Certifying the spin gap of a 10-site piece of the triangular lattice in the extended Hubbard model

The sites, with one orbital each, lie on a triangular grid:

 1   2   3
   4   5   6   7
             8   9  10

The 15 nearest-neighbour bonds are 1–2–3, 4–5–…–10, 1–4, 2–4, 2–5, 3–5, 3–6, 6–8 and 7–9. The Hamiltonian is H = −t Σ hᵢⱼ + U Σ nᵢ↑nᵢ↓ + V Σ (nᵢ − 1)(nⱼ − 1), where hᵢⱼ = Σσ (c†ᵢσ cⱼσ + h.c.) hops along a bond. Here t = 1, U = 8 and V = 2 on the bonds, so energies are in units of t.

For six electrons in this finite lattice model, E(S) is the lowest energy with total spin S. Which spin lies lowest, and by how much?

Bounds are rounded outwards (lower ones down, upper ones up). Gaps and percentages come from the rounded numbers.

The one-electron levels are −3.330, −2.514, −1.168, −0.410, 0.458, 0.756, 1, 1.477, 1.607 and 2.124, so six free electrons close a shell below a gap of 0.758. Site by site, the frontier orbitals are (0.45, 0.17, −0.38, 0.35, −0.22, −0.40, 0.06, 0.06, 0.41, 0.35) at −1.168 and (0.32, −0.05, −0.32, 0.18, −0.20, 0.11, 0.28, 0.28, −0.28, −0.68) at −0.410.

S | multiplets | free electrons | E(S) ≤ (numerical eigenvector)
0 | 4,950 | −14.02 | −8.763
1 | 6,930 | −13.27 | −8.166
2 | 2,310 | −10.29 | −6.230
3 | 210 | −6.21 | −3.736

The trial states suggest Δ = E(1) − E(0) ≈ 0.597, but a positive lower bound on Δ needs a lower bound on E(1) above −8.763. We minimize ⟨H⟩ over moments for which ⟨A†B⟩ is a positive semidefinite matrix, and verify the dual solution in interval arithmetic. The sector enters as ⟨A†Z⟩ = 0 for Z = Σnᵢ − 6 and the total Sᶻ − S and S⁺, which annihilate a multiplet's top state. Operators that lead to an impossible sector are set to annihilate the state. Moments are averaged over the symmetry (7↔8). Rung 0 draws A and B from 1, cᵢσ, nᵢ, nᵢ↑nᵢ↓, cᵢ↑cᵢ↓ and the spins Sᵢ, and each later rung adds a family, all together with adjoints, spin-rotated images and i ↔ j.

rung | added | moments | seconds | E(0) ≥ | E(1) ≥ | Δ ≥ | Δ ≤
0 | – | 276 and 505 | 0.3 | −13.753 | −12.691 | −3.928 | 5.587
1 | nᵢ↓cᵢ↑ on the 10 sites | 386 and 725 | 0.4 | −11.617 | −10.984 | −2.221 | 3.451
2 | c†ᵢσ cⱼσ′ and cᵢσ cⱼσ′ on the 15 bonds | 1065 and 2535 | 11 | −9.520 | −8.794 | −0.031 | 1.354
3 | Sᶻᵢcⱼ↑ + S⁻ᵢcⱼ↓ on the 15 bonds | 1603 and 3641 | 21 | −9.349 | −8.709 | 0.054 | 1.183

Rung 3 is the first to prove Δ > 0, and the last bracket is 189% as wide as the expected gap. For the other spins, rung 2 without the condition on S⁺ gives E(S) ≥ −6.717 for all S ≥ 2. So the ground state is a singlet, and these bounds put every other spin at least 0.054 higher. The differences of each rung's two lower bounds, 0.633, 0.726 and 0.640 from rung 1 on, are only estimates. At rung 1, a rotation-invariant mixture with only ⟨S²⟩ ≥ 2 has 386 moments and gives E(1) ≥ −11.617, a loss of 0.633. Keeping Sᶻ = 1 but dropping the condition on S⁺ gives −10.984, with no loss at these digits.

Some uncertified moments at rung 3, beside the symmetry-averaged trial states', are:

moment | S = 0, optimum | S = 0, trial | S = 1, optimum | S = 1, trial
⟨Sᶻ₁⟩ | 0.000 | 0.000 | 0.140 | 0.160
⟨Sᶻ₂⟩ | 0.000 | 0.000 | 0.028 | −0.034
⟨Sᶻ₃⟩ | 0.000 | 0.000 | 0.132 | 0.146
⟨Sᶻ₄⟩ | 0.000 | 0.000 | 0.125 | 0.120
⟨Sᶻ₅⟩ | 0.000 | 0.000 | 0.050 | 0.066
⟨Sᶻ₆⟩ | 0.000 | 0.000 | 0.109 | 0.109
⟨Sᶻ₇⟩ | 0.000 | 0.000 | 0.023 | 0.007
⟨Sᶻ₉⟩ | 0.000 | 0.000 | 0.244 | 0.290
⟨h₁₂⟩ | 0.871 | 0.925 | 0.676 | 0.659
⟨h₁₄⟩ | 0.957 | 0.999 | 0.898 | 0.963
⟨h₂₃⟩ | 0.478 | 0.382 | 0.671 | 0.656
⟨h₂₄⟩ | 1.015 | 1.113 | 0.816 | 0.920
⟨h₂₅⟩ | 0.736 | 0.684 | 0.838 | 0.935
⟨h₃₅⟩ | 0.970 | 1.029 | 0.891 | 0.988
⟨h₃₆⟩ | 0.911 | 0.941 | 0.615 | 0.480
⟨h₄₅⟩ | 0.464 | 0.367 | 0.544 | 0.441
electrons per orbital at −1.168 | 1.612 | 1.626 | 1.018 | 1.014
electrons per orbital at −0.410 | 0.195 | 0.192 | 0.752 | 0.815
electrons per orbital at 0.458 | 0.160 | 0.089 | 0.207 | 0.079
electrons per orbital at 0.756 | 0.116 | 0.143 | 0.174 | 0.186

For other values of V the first rungs give these lower bounds on Δ.

V | E(0) ≤ | E(1) ≤ | difference | rung 1 | rung 2
0 | −10.387 | −10.218 | 0.169 | −0.649 | −0.198
1 | −9.312 | −8.926 | 0.386 | −1.505 | −0.159
4 | −10.164 | −8.783 | 1.381 | −3.943 | 0.577
8 | −33.428 | −25.389 | 8.039 | 2.024 | 7.759